How many s, p, d and f electrons does Cm⁷⁶⁺ have?

Cm⁷⁶⁺ (calcium-like curium) has 20 electrons and a fixed nucleus, with H = Σᵢ(−½∇ᵢ² − 96/rᵢ) + W (continuum, nonrelativistic, atomic units), where W sums 1/rᵢⱼ over 190 pairs. Let n count the electrons with orbital angular momentum l. Bound ⟨n⟩ in an exact ground state, of energy E.

Bounds are rounded outwards (lower ones down, upper ones up). The gap and percentages come from the printed numbers.

The Hartree–Fock determinant [Ar] 3d² ³F gives E ≤ −21583. So for any number t, a lower bound L on H + tn gives, in the ground state, t⟨n⟩ ≥ L − E ≥ L + 21583. Smearing the 20 electrons to Gaussians of width s lowers their repulsion, and their difference from a screening charge (charges q shaped like exp(−r²/a²)) has a positive Coulomb energy. Dropping that square gives Onsager's inequality W ≥ Σᵢu(rᵢ) − D, with u(r) = maxₛ[Σq erf(r/√(a² + s²))/r − 1/(√(2π)s)] and D = ΣΣqq′/√(π(a² + a′²)). That leaves independent electrons, whose lowest levels we add up. At t = 0, (q, a) = (1.9, 0.016), (6.7, 0.045), (11.4, 0.13) gives D ≤ 2000.65 (the unrounded sum of self-energies near 90.0, 398, 399 and cross terms near 301, 187, 626). At a few radii, with one term for each Gaussian and the smeared electron's self-energy last, adding the terms as rounded:

r | best s | u(r) | screened charge 96 − ru
0.01 | 0.011 | 101 + 161 + 98 − 36 = 324 | 92.8
0.02 | 0.014 | 78 + 151 + 98 − 28 = 299 | 90.0
0.05 | 0.023 | 37.6 + 112.3 + 93.0 − 17.3 = 225.6 | 84.7
0.1 | 0.042 | 19.0 + 65.6 + 79.7 − 9.5 = 154.8 | 80.5
0.2 | 0.081 | 9.5 + 33.4 + 53.3 − 4.9 = 91.3 | 77.7

Lower bounds on the filled levels of −½∇² − 96/r + u are 1s² −4299.31, 2s² −943.89, 2p⁶ −925.96, 3s² −383.13, 3p⁶ −375.58, 3d² −362.94, so E ≥ −19787.78 − 2000.65 ≥ −21789. That gap, 206 or 0.95% of the upper bound's size, gets divided by t, so t can't be small, while a large t distorts the atom.

The term tn shifts every level of one l by t, so t > 0 bounds the count from below and t < 0 from above. Each time the screening is refitted and the levels are refilled. An l that the determinant leaves empty is only lowered. The table has the best t of a round series, and, if that gives information, a smaller and a larger one.

l | t | L | count
s | 200 | −20948 | ≥ 3.1
s | 500 | −19748 | ≥ 3.6
s | 1000 | −18582 | ≥ 3.0
s | −70 | −22209 | ≤ 9.0
s | −150 | −22689 | ≤ 7.4
s | −300 | −23966 | ≤ 8.0
p | 200 | −20509 | ≥ 5.3
p | 500 | −18709 | ≥ 5.7
p | 1000 | −17578 | ≥ 4.0
p | −70 | −22629 | ≤ 15.0
p | −150 | −23589 | ≤ 13.4
p | −300 | −25896 | ≤ 14.4
d | 70 | −21649 | ≥ −1.0 (no information)
d | 150 | −21489 | ≥ 0.6
d | 300 | −21471 | ≥ 0.3
d | −300 | −24666 | ≤ 10.3
d | −700 | −28666 | ≤ 10.2
d | −1500 | −42594 | ≤ 14.1
f | −70 | −21789 | ≤ 3.0
f | −150 | −21789 | ≤ 1.4
f | −300 | −22916 | ≤ 4.5

With the s levels lowered by 150, (q, a) = (1.8, 0.016), (6.7, 0.045), (11.4, 0.13) gives D ≤ 1965.78 and, per electron, the lower bounds 1s² −4453.98, 2s² −1095.71, 2p⁶ −928.10, 3s² −533.97, 3p⁶ −376.50, 3d² −363.89, so H + tn ≥ −20722.70 − 1965.78 ≥ −22689. The filling is that of t = 0. Hence the s count is ≤ (−22689 + 21583)/(−150) ≤ 7.4.

With the d levels raised by 150, (q, a) = (1.8, 0.016), (6.7, 0.045), (11.4, 0.13) gives D ≤ 1965.78 and, per electron, the lower bounds 1s² −4303.98, 2s² −945.71, 2p⁶ −928.10, 3s² −383.97, 3p⁶ −376.50, 3d² −213.89, so H + tn ≥ −19522.70 − 1965.78 ≥ −21489. The filling is that of t = 0. Hence the d count is ≥ (−21489 + 21583)/150 ≥ 0.6.

With the f levels lowered by 150, (q, a) = (1.9, 0.016), (6.7, 0.045), (11.4, 0.13) gives D ≤ 2000.65 and, per electron, the lower bounds 1s² −4299.31, 2s² −943.89, 2p⁶ −925.96, 3s² −383.13, 3p⁶ −375.58, 3d² −362.94, so H + tn ≥ −19787.78 − 2000.65 ≥ −21789. The filling is that of t = 0. Hence the f count is ≤ (−21789 + 21583)/(−150) ≤ 1.4.

Taking the best rows, and that each count lies between 0 and 20:

l | determinant | certified
s | 2 + 2 + 2 | 3.6 to 7.4
p | 6 + 6 | 5.7 to 13.4
d | 2 | 0.6 to 10.2
f | 0 | 0.0 to 1.4

The lower bounds account for 9.9 of the 20 electrons, or 50%. The table shows a positive mean count for s, p and d, and leaves that open for f.